A two-dimensional donor at the focus of a hard ellipse

Let r₁ and r₂ be the distances from z = −0.5 and z = 0.5 on the axis. An electron is kept to r₁ + r₂ < 2, with ψ = 0 on the boundary and H = −½∇² − 1/r₂, in effective atomic units. Enclose E, the lowest level that is even in y, in the continuum (y, z) plane.

Bounds are rounded outwards (lower ones down, upper ones up), as are the least and greatest ratios before they are added. Gaps come from the printed numbers.

Removing the wall gives E ≥ −2. The disc of radius 0.5 about the nucleus fits inside, so a local-energy bound in it gives E ≤ 3.908. The disc of radius 1.5 contains the cavity, so a local-energy bound in it gives E ≥ −1.893.

With ξ, η = (r₁ ± r₂) and ψ = f(ξ)g(η), 2r₁r₂(H − ε)ψ/ψ = α(ξ) + β(η), where
  αf = (1 − ξ²)f″ − ξf′ − (½εξ² + ξ)f,
  βg = (η² − 1)g″ + ηg′ + (½εη² − η)g.
For positive f and g that vanish at the wall, min α + min β ≥ 0 proves E ≥ ε, and max α + max β ≤ 0 proves E ≤ ε, since (H − ε)ψ/ψ then has one sign (Barta). Put ξ = 1 + t in f and η = 1 − 2t in g, with derivatives in t from now on. When a quotient's numerator and denominator are expanded in t^j(1 − t)^(n − j), it is a weighted mean of the ratios of their coefficients.

At ε = −0.4:
  αf = −(2t + t²)f″ − (1 + t)f′ − (0.8 + 0.6t − 0.2t²)f, and a finite α needs f″(1) = −(2/3)f′(1),
  f = (1 − t)(21 − 7t + t²) = 21 − 28t + 8t² − t³,
  α = (11.2 + t − 1.4t² − 2t³ + 0.2t⁴)/(21 − 7t + t²),
  with ratios 11.2/21 ≈ 0.533, 45.8/77 ≈ 0.595, 68.8/106 ≈ 0.649, 43/65 ≈ 0.662, 9/15 ≈ 0.600.
  βg = −(t − t²)g″ − (0.5 − t)g′ − (1.2 − 2.8t + 0.8t²)g,
  g = 23 − 32t + 18t² − 6t³ + t⁴,
  β = (−11.6 + 16.8t − 12.6t² + 15.2t³ − 16.4t⁴ + 7.6t⁵ − 0.8t⁶)/(23 − 32t + 18t² − 6t³ + t⁴),
  with ratios −11.6/23 ≈ −0.504, −52.8/106 ≈ −0.498, −102.6/203 ≈ −0.505, −99.2/206 ≈ −0.482, −52.4/116 ≈ −0.452, −15.6/34 ≈ −0.459, −1.8/4 ≈ −0.450.
Since 0.53 − 0.51 > 0, E ≥ −0.4.

At ε = −0.2:
  αf = −(2t + t²)f″ − (1 + t)f′ − (0.9 + 0.8t − 0.1t²)f,
  f = (1 − t)(205 − 68t + 11t² − t³) = 205 − 273t + 79t² − 12t³ + t⁴,
  α = (88.5 − 30.8t + t² + 1.3t³ + 1.9t⁴ − 0.1t⁵)/(205 − 68t + 11t² − t³),
  with ratios 88.5/205 ≈ 0.43171, 411.7/957 ≈ 0.43020, 762.8/1789 ≈ 0.42638, 704.5/1674 ≈ 0.42085, 326.8/784 ≈ 0.41684, 61.8/147 ≈ 0.42041.
  βg = −(t − t²)g″ − (0.5 − t)g′ − (1.1 − 2.4t + 0.4t²)g,
  g = 70 − 93t + 46t² − 13t³ + 2t⁴,
  β = (−30.5 + 39.3t − 20.3t² + 16.9t³ − 19.8t⁴ + 10t⁵ − 0.8t⁶)/(70 − 93t + 46t² − 13t³ + 2t⁴),
  with ratios −30.5/70 ≈ −0.43571, −143.7/327 ≈ −0.43945, −281.3/631 ≈ −0.44580, −281.3/641 ≈ −0.43885, −155.4/359 ≈ −0.43287, −46.6/104 ≈ −0.44808, −5.2/12 ≈ −0.43333.
Since 0.4318 − 0.4328 < 0, E ≤ −0.2.

Polynomials fitted to flatten α and β do better, and are checked exactly. Numerical solutions guide the fits and each ε. The ranges are taken at ε ≈ E, and gaps are relative to the free level's binding 2. Degree 2 gave no enclosure.
degree | range of α | range of β | lower | upper | relative gap | seconds
3 | 0.054 | 0.016 | −0.38 | −0.11 | 0.14 | 0.2
4 | 0.0017 | 0.0010 | −0.2268 | −0.2180 | 0.0044 | 0.1
6 | 8.0e-7 | 1.7e-6 | −0.2222261 | −0.2222184 | 3.9e-6 | 0.1
8 | 1.7e-10 | 1.4e-9 | −0.2222222246 | −0.2222222198 | 2.4e-9 | 0.1
α and β approach the separation constants 0.4444 and −0.4444 (uncertified).

Varying the wall's ξ:
wall's ξ | lower | upper
1.7 | 1.5561 | 1.5562
2 | −0.2223 | −0.2222
2.4 | −1.2248 | −1.2247
2.8 | −1.6393 | −1.6392